Stark shift of sulfuryl chloride at 5 kV/cm

Treat sulfuryl chloride (SMILES O=S(=O)(Cl)Cl) as a rigid rotor with principal axes a, b and c, ignoring nuclear spin. Its calculated dipole (B3LYP/def2-SVPD) is 1.52 D along the b axis. With no angular momentum about the field, a state is a function of the field's direction n = (x, y, z) in the frame (a, b, c). In GHz, with its rounded rotational constants, a coupling of 0.5034 per D·kV/cm and L = −i n×∇ on the unit sphere,

H = 3.25 L_x² + 2.2 L_y² + 1.79 L_z² − 3.83y.

Bound its lowest eigenvalue E, and how well 5 kV/cm orients the dipole. All claims are about this model, not about experiment.

Bounds, including derived ones and any figure marked "at least", are rounded outwards (lower ones down, upper ones up). Gaps and percentages come from the printed bounds.

The field term alone gives E ≥ −3.83. To use the kinetic energy, take Barta's bound E ≥ min Hψ/ψ with ψ = exp(k·n). The linear part of this local energy is (5.04k_y − 3.83)y, when k_x = k_z = 0, and the rest is −3.25(n×k)_x² − 2.2(n×k)_y² − 1.79(n×k)_z². Cancelling the linear part, with k ≈ (0, 0.76, 0), proves E ≥ −1.88. The better choice k = (0, 0.55, 0) has

Hψ/ψ ≈ −1.058y − 0.5415x² − 0.9831z².

Add 0.984(x² + y² + z² − 1), which is zero, and complete the squares:

0.4425x² + 0.984(y − 0.5376)² + 0.000875z² − 1.2684.

Done in exact fractions, this gives E ≥ −1.269.

From above, k = (0, 0.68, 0) has |⟨n⟩| = coth 2|k| − 1/(2|k|) = 0.405746, with |k| = 0.680000, and energy (0.405746/0.680000)(2.52·0.68² − 3.83·0.68). Hence E ≤ −0.8587.

For a convergent ladder, keep the spherical harmonics up to J, and within the rest replace the field term by its minimum, −3.83. That lowers H and leaves only shell J + 1 coupled; higher shells lie above 1.79(J + 2)(J + 3) − 3.83. At J = 0 the coupled levels solve E = −3.83²/[3(1.210 − E)], the rest of shell 1 lies at 0.160 and 1.620, and the bound is the least of all these.

J | lower | Ritz (upper) | gap/|E| | time
0 | −1.7 | 0 | 196% | 7 ms
1 | −0.877 | −0.832 | 5.2% | 5 ms
2 | −0.86525 | −0.86490 | 0.040% | 5 ms
3 | −0.86519896 | −0.86519801 | 0.00011% | 6 ms
4 | −0.86519888 | −0.86519887 | 1.2×10⁻⁶% | 7 ms

So the exponentials miss E by 47% from below and 0.75% from above, and the ladder passes them at J = 1 and J = 2. Second-order perturbation theory, −(3.83²/5.04)/3 = −0.970, is too low by at least 0.10. Harmonic libration about the field, with quanta 3.703 and 4.989, gives half their sum less 3.83, or 0.516, too high by at least 1.3.

E is concave in the field, and its slope against the relative field is −3.83⟨cos⟩, for the angle between dipole and field. At 4.95 and 5.05 kV/cm it is at least −0.84961 and −0.88091, against at most −0.86519 midway. So (−0.84961 + 0.86519)/0.01 ≤ 3.83⟨cos⟩ ≤ (−0.86519 + 0.88091)/0.01, and for sulfuryl chloride ⟨cos⟩ lies in [0.4067, 0.4105]. The next eigenvalue of this H, 3.99 above E without a field, lies in [3.656509, 3.656510] by the last row's matrices, which is 4.52170 to 4.52171 above it.

Gaps and ratios use the printed bounds unless stated. Intermediate decimals and uncertified values are each rounded from full precision. The comparisons with E use the table's best bounds, which are tighter than the worked exponentials'.